A Landau-level droplet of ten spin-polarized fermions at L = 55 with inverse-square repulsion: bounds from smaller clusters

Ten spin-polarized fermions in the plane are restricted to one Landau level, with orbitals of angular momentum 0, 1, 2, … and total angular momentum L = 55, which leaves 42 states. A pair of relative angular momentum m (odd) has the energy V_m = 1/m, which is 1/r² in the lowest level, scaled. Bound the least interaction energy E.

Bounds are rounded outwards (lower ones down, upper ones up), the certificate's constant down, and the first term of each S(x) up. Gaps come from the printed numbers.

The energy is Σ V_m n_m, where n_m ≥ 0 is the mean number of pairs with that m, so conditions on the n_m bound it from below. The m of the 45 pairs sum to 10/2 times the part of L that isn't in the centre of mass, so Σ m n_m ≤ 10·55/2 = 275, a mean m ≤ 55/9. The optimum, on the convex hull of V_m, is n₅ = 20 and n₇ = 25, with V₅ = 0.2 and V₇ = 1/7, so E ≥ 20·0.2 + 25·(1/7) → 7.57.

The guiding-centre structure factor at wave number √x is a mean square. Averaged over directions, that says S(x) = 5 exp(x/2) + Σ n_m L_m(x) ≥ 0, with Laguerre's L_m. With the first term rounded up, that optimum has S(0.6) ≈ 6.75 + 20·(−0.534) + 25·(−0.504) ≈ −16.5. Imposing it at 19 points up to x = 5 gives 14.48, at n₁ ≈ 6.22, n₃ ≈ 18.70, n₇ ≈ 2.01, n₉ ≈ 12.08 and n₁₅ ≈ 6.00 (rounded afterwards). The rounded certificate is V_m ≥ 0.8586 − 0.0602 m + 0.812 L_m(0.6) + 0.122 L_m(1.5) + 0.0622 L_m(2) for m = 1, 3, …, 55, so E ≥ 45·0.8586 − 0.0602·275 − 0.812·6.75 − 0.122·10.59 − 0.0622·13.6 ≥ 14.46. The unrounded certificate, which isn't printed, proves the stronger 14.48.

Clusters give another bound. Let e_k(M) be the least energy of k particles with angular momentum M. Any k of the ten have the same energy per pair as the whole, and a mean internal M ≤ 55(k − 1)/9, so the lower convex hull of e_k over all M ≤ 55 bounds that energy. Only M near the mean are listed, but the hull also takes in the others, bounded by diagonalization or by the hull for k − 1.
k = 3, mean M ≤ 110/9: for M = 8 to 17, e₃ ≥ 1.3, 0.7543, 0.7543, 0.7236, 0.55, 0.55, 0.5452, 0.4305, 0.4305, 0.4269. The hull rests on M = 12 and 15, so E ≥ (45/3)·[(25/27)·0.55 + (2/27)·0.4305] ≥ 8.11.
k = 4, mean M ≤ 55/3: for M = 14 to 23, e₄ ≥ 1.817, 1.817, 1.7725, 1.7541, 1.2795, 1.2795, 1.2419, 1.1829, 1.026, 1.026. The hull rests on M = 18 and 22, so E ≥ (45/6)·[(11/12)·1.2795 + (1/12)·1.026] ≥ 9.43.
k = 5, mean M ≤ 220/9: for M = 20 to 29, e₅ ≥ 3.3085, 3.3085, 2.9873, 2.9873, 2.9278, 2.4497, 2.4497, 2.3918, 2.3442, 2.2767. The hull rests on M = 20 and 25, so E ≥ (45/10)·[(1/9)·3.3085 + (8/9)·2.4497] ≥ 11.45.

From above, the best single configuration, in the orbitals 1, 2, 3, 4, 5, 6, 7, 8, 9, 10, has n₁, n₃, …, n₁₅ ≈ 10.62, 7.53, 6.57, 6.15, 4.98, 3.67, 2.56, 1.65 and, from all its unrounded n_m, E ≤ 16.60. Diagonalization gives 10.60, 7.43, 6.67, 6.20, 4.95, 3.67, 2.56, 1.65 and E ≤ 16.56.
bound | largest matrix | E ≥ | gap/16.56 | time
pairs | 1 | 7.57 | 54% | –
pairs and S(x) | 1 | 14.48 | 13% | 20 ms
k = 3 | 24 | 8.11 | 51% | 20 ms
k = 4 | 120 | 9.43 | 43% | 30 ms
k = 5 | 480 | 11.45 | 31% | 0.2 s

For L = 52 to 57, the best of these methods, rerun at each L, put E in [15.38, 17.28], [15.08, 17.01], [14.78, 16.78], [14.48, 16.56], [14.17, 16.41], [13.87, 16.00].